Three strictly correlated electrons in a dome-shaped dot with a Gaussian core

In the continuous plane, three electrons have a density ρ that is the sum of a part ∝ exp(−r²), holding 1, and a part ∝ √(1 − r²/16) for r < 4, holding 2. Pairs at distance d repel with w = 1/d − 1/√(d² + 16). V is the least mean repulsion of any plan, a joint distribution of the 3 positions with density ρ.

Bounds on V are rounded outwards (lower ones down, upper ones up), and percentages come from the printed numbers unless stated otherwise.

A first bound uses only ∫r²ρ = 1·1 + 2·6.4 = 13.8. As Σ_{i<j} d² = 3Σ|r_i|² − |Σr_i|², the mean d² of the 3 pairs is at most 1·13.8 = 13.8, and since w is falling and convex in d², V is at least 3 times w at that d²: V ≥ 0.258.

Upper bounds. The mean number N(r) within r is 1, 2 at r = 1.17, 2.44. Cut ρ into 1200 thin annuli of equal weight, deal them into 400 equally likely configurations, optimize each one's angles and rotate it at random. Placing electrons at N(r) = t, 1 + t, 2 + t for 0 < t < 1 gives V ≤ 0.42375, the zigzag t, 2 − t, 2 + t gives 0.38400, and annealing the deal gives 0.38331 (2 s).

Lower bounds. Suppose w ≥ g = u(r) + u(r′) + Σ_{l≤L} K_l(r, r′) cos lθ at all radii and mutual angles θ, where each kernel K_l is positive semidefinite. Summed over all pairs and self-pairs, its term is a sum of squared multipole moments, which average at least those of ρ (zero for l > 0). So V ≥ 2∫ρu + ½∬ρρK₀ − ½Σ∫ρK_l(r, r). A semidefinite program finds g in 18 radial splines, and interval arithmetic checks it everywhere, lowering it slightly where needed. Gaps to the best plan are relative to its repulsion:
L | unknowns | V ≥ | gap | time | g at r = r′ = 1.8
0 | 171 | 0.32164 | 16% | 4 s | 0.092
1 | 342 | 0.38284 | 0.12% | 5 s | 0.166 + 0.084 cos θ
2 | 513 | no gain | 0.12% | 7 s | 0.165 + 0.084 cos θ
3 | 684 | no gain | 0.12% | 7 s | 0.165 + 0.084 cos θ
Terms of g under 0.0005 in size are left out.

So 0.38284 ≤ V ≤ 0.38331. What follows is uncertified. In the best plan, multipole fluctuations account for 33% of the unrounded gap (l = 0) and 21% (l = 1). The rest is any other l, w − g on the plan's pairs, and discretization.

The bound's derivative approximates the Kantorovich potential v = δV/δρ; a trap −v would balance the repulsion. The last three columns are averages over the best plan, for an electron at r and for the count within r:
r | N(r) | ρ | v − v(3.5) | outward force | distance to nearest neighbour | count's variance
0.43 | 0.20 | 0.32 | 0.467 | 0.14 | 2.6 | 0.16
0.81 | 0.60 | 0.22 | 0.406 | 0.18 | 2.3 | 0.24
1.1 | 0.92 | 0.15 | 0.352 | 0.19 | 2.2 | 0.07
1.4 | 1.22 | 0.10 | 0.293 | 0.19 | 2.3 | 0.19
1.8 | 1.54 | 0.066 | 0.219 | 0.18 | 2.5 | 0.30
2.2 | 1.83 | 0.052 | 0.151 | 0.16 | 2.6 | 0.29
2.6 | 2.12 | 0.046 | 0.0941 | 0.13 | 2.7 | 0.25
3 | 2.42 | 0.040 | 0.0470 | 0.11 | 3.1 | 0.24
3.5 | 2.77 | 0.029 | 0 | 0.082 | 3.7 | 0.18

How closely the rounded series for g follow w at r = r′ = 1.8:
θ | w | L = 1
15° | 1.880 | 0.247
30° | 0.830 | 0.239
45° | 0.489 | 0.225
60° | 0.328 | 0.208
75° | 0.237 | 0.188
90° | 0.182 | 0.166
105° | 0.147 | 0.144
120° | 0.124 | 0.124
150° | 0.099 | 0.093
180° | 0.092 | 0.082

Each program's dual is a relaxed pair distribution. In any plan 3 + 2⟨Σ_{i<j} cos lθ⟩ is a mean square, but these distributions need to keep it nonnegative only for l ≤ L:
l | L = 1 | plan
1 | 0.3 | 0.2
2 | 0.6 | 0.5
3 | 7 | 6
4 | 1.9 | 3.0
5 | 1.9 | 1.1
6 | 3 | 3.0

Some of the plan's configurations, as radii and angles from the outermost, with their repulsion before rounding:
2.6 at 0°, 2.6 at 130°, 0.30 at 246°: repulsion 0.370
3.0 at 0°, 2.0 at 119°, 0.53 at 260°: repulsion 0.383
3.2 at 0°, 1.7 at 113°, 0.72 at 262°: repulsion 0.384
3.5 at 0°, 1.4 at 108°, 0.90 at 262°: repulsion 0.380
3.6 at 0°, 1.2 at 103°, 1.1 at 260°: repulsion 0.372